Moment hierarchy for the spin-1/2 XXZ model on the stacked Shastry–Sutherland lattice, J = (1, 1, 1), Δ = 0.5

Spins 1/2 with Pauli matrices X, Y, Z sit on the infinite stacked Shastry–Sutherland lattice (identical layers directly above each other). Its 3D cell has four sites (A1 to A4), and A3(0,−1,0) is A3 shifted by (0,−1,0) cells. Each cell's 14 bonds form three symmetry classes:
class 1, J₁ = 1: A1–A3, A1–A3(0,−1,0), A1–A4, A1–A4(1,0,0), A2–A3, A2–A3(−1,0,0), A2–A4, A2–A4(0,1,0) (in a layer, making sheets)
class 2, J₂ = 1: A1–A2, A3–A4(1,1,0) (in a layer, making dimers)
class 3, J₃ = 1: A1–A1(0,0,1), A2–A2(0,0,1), A3–A3(0,0,1), A4–A4(0,0,1) (between layers, making chains)
H = Σ J (XᵢXⱼ + YᵢYⱼ + Δ ZᵢZⱼ) counts each bond once, with Δ = 0.5. Bound the ground-state energy per site, e.

Bounds and proved ranges are rounded outwards (lower ends down, upper ends up). Gaps and percentages come from the printed numbers.

Let t₁, t₂, t₃ be the means of ⟨XX + YY⟩ over each class and z₁, z₂, z₃ those of ⟨ZZ⟩ over each class. Then e = 2t₁ + 0.5 t₂ + t₃ + z₁ + 0.25 z₂ + 0.5 z₃. Averaged over spin rotations about z, a bond has ⟨XX⟩ = ⟨YY⟩ = t/2. One bond splits into blocks with ZZ = −1 and 1, with levels −2.5, 1.5, 0.5. Term by term, e ≥ −(7/2) × 2.5 = −8.7500.

Any state bounds e from above. These repeat a unit along the given cell vectors, perhaps with commuting or disjoint gates on top, so that interval arithmetic can evaluate them on the infinite lattice.
optimized unit | repeated by | e ≤
eight unentangled spins | (1,0,0) (0,1,0) (0,0,2) | −2.5 + 10⁻⁶
eight spins with 28 commuting gates exp(−iθSᶻSᶻ), one a bond, in local axes | (1,0,0) (0,1,0) (0,0,2) | −2.8676
one 16-site cluster | (1,0,0) (0,1,2) (0,1,−2) | −2.7389
one 16-site cluster joined by four 4-site gates | (1,1,0) (1,0,−2) (1,−1,0) | −2.8653

The matrix ⟨P†Q⟩ over any list of operators is positive semidefinite in every state. A ground state averaged over symmetries keeps its energy, so entries can be equated under translations and 16 point operations, and many vanish or coincide by spin symmetries and time reversal. Optimizing over the remaining entries, or moments, is a semidefinite program, whose dual certificate is verified in interval arithmetic. The list is centred on A1, with 1 included, and reach is the sum of an operator's sites' distances from the centre, in bonds. For example, with A1, A3, A2, A1(0,0,1) as sites 0 to 3, the matrix's real part includes
P \ Q | X₀ | X₁ | X₂ | iZ₀Y₂ | iZ₀Y₃
X₀ | 1 | (1/2)t₁ | (1/2)t₂ | (1/2)t₂ | (1/2)t₃
X₁ | (1/2)t₁ | 1 | (1/2)t₁ | 0 | 0
X₂ | (1/2)t₂ | (1/2)t₁ | 1 | −z₂ | 0
iZ₀Y₂ | (1/2)t₂ | 0 | −z₂ | 1 | ⟨Y₂Y₃⟩
iZ₀Y₃ | (1/2)t₃ | 0 | 0 | ⟨Y₂Y₃⟩ | 1

rung | operators added (how many) | moments | e ≥ | relative gap to −2.8676 | seconds
1 | X, Y, Z to reach 1 (24); H's own bond strings to reach 1 (21) | 20 | −3.4683 | 21% | <0.1
2 | X, Y, Z to reach 4 (504); H's own bond strings to reach 4 (183) | 1336 | −3.4651 | 21% | 3
3 | other Pauli strings on bonds to reach 2 (60) | 1375 | −3.0423 | 6.1% | 4
4 | other Pauli strings on bonds to reach 5 (936) | 4286 | −3.0270 | 5.6% | 51

Starting from rung 3's −3.0423, each group of operators is either dropped or extended by one shell:
operators | e ≥ if dropped | next reach (how many) | moments | e ≥ if extended
X, Y, Z | −3.4651 | not run | – | –
H's own bond strings | −3.0424 | not run | – | –
other Pauli strings on bonds | −3.4651 | 3 (276) | 2047 | −3.0325

Rung 4 raises the −8.7500 found by hand to −3.0270, with a separate certificate that isn't printed. So −3.0270 ≤ e ≤ −2.8676, which is 0.3676 to 0.5270 below the unentangled state's −2.5. Diagonalizing 16 sites with periods (1,1,0) (1,0,−2) (1,−1,0) gives an uncertified −3.0381, which the lower bound rules out for the infinite lattice. Minimizing and maximizing a mean under rung 3 and e ≤ −2.8676 bounds it too.
symmetry-averaged mean | rung 4, uncertified | best trial state | proved range
t₁ | −0.954 | −1.020 | −1.126 to −0.535
t₂ | 0.473 | 0.852 | −0.671 to 1.104
t₃ | −1.073 | −1.039 | not run
z₁ | −0.178 | −0.147 | not run
z₂ | 0.006 | 0.047 | not run
z₃ | −0.210 | −0.158 | −0.471 to 0.031
XX on A1–A2(1,0,0) (2 steps) | 0.373 | not run | −0.009 to 0.599
XX on A1–A2(0,0,1) (2 steps) | −0.257 | not run | −0.574 to 0.299
XX on A1–A2(1,0,1) (3 steps) | −0.358 | not run | −0.576 to 0.018
XX on A1–A2(1,−1,1) (3 steps) | −0.429 | not run | not run
XX on A1–A2(1,0,2) (4 steps) | 0.349 | not run | not run

At other values of Δ, rung 3 and a state with commuting gates, its repeating unit and angles chosen afresh for each row, give these bounds, beside some of the rung's uncertified means:
Δ | e ≥ | e ≤ | relative gap | z₁ | z₂ | z₃ | XX on A1–A2(1,0,0)
−0.1 | −2.7707 | −2.6570 | 4.3% | −0.12 | 0.07 | −0.14 | 0.44
0.1 | −2.8456 | −2.7159 | 4.8% | −0.14 | 0.04 | −0.16 | 0.40
0.3 | −2.9360 | −2.7866 | 5.4% | −0.16 | 0.02 | −0.18 | 0.38
0.7 | −3.1674 | −2.9575 | 7.1% | −0.21 | −0.01 | −0.26 | 0.33
0.9 | −3.3217 | −3.0550 | 8.7% | −0.27 | −0.003 | −0.34 | 0.28
1.3 | −3.9077 | −3.7470 | 4.3% | −0.71 | 0.53 | −0.77 | 0.08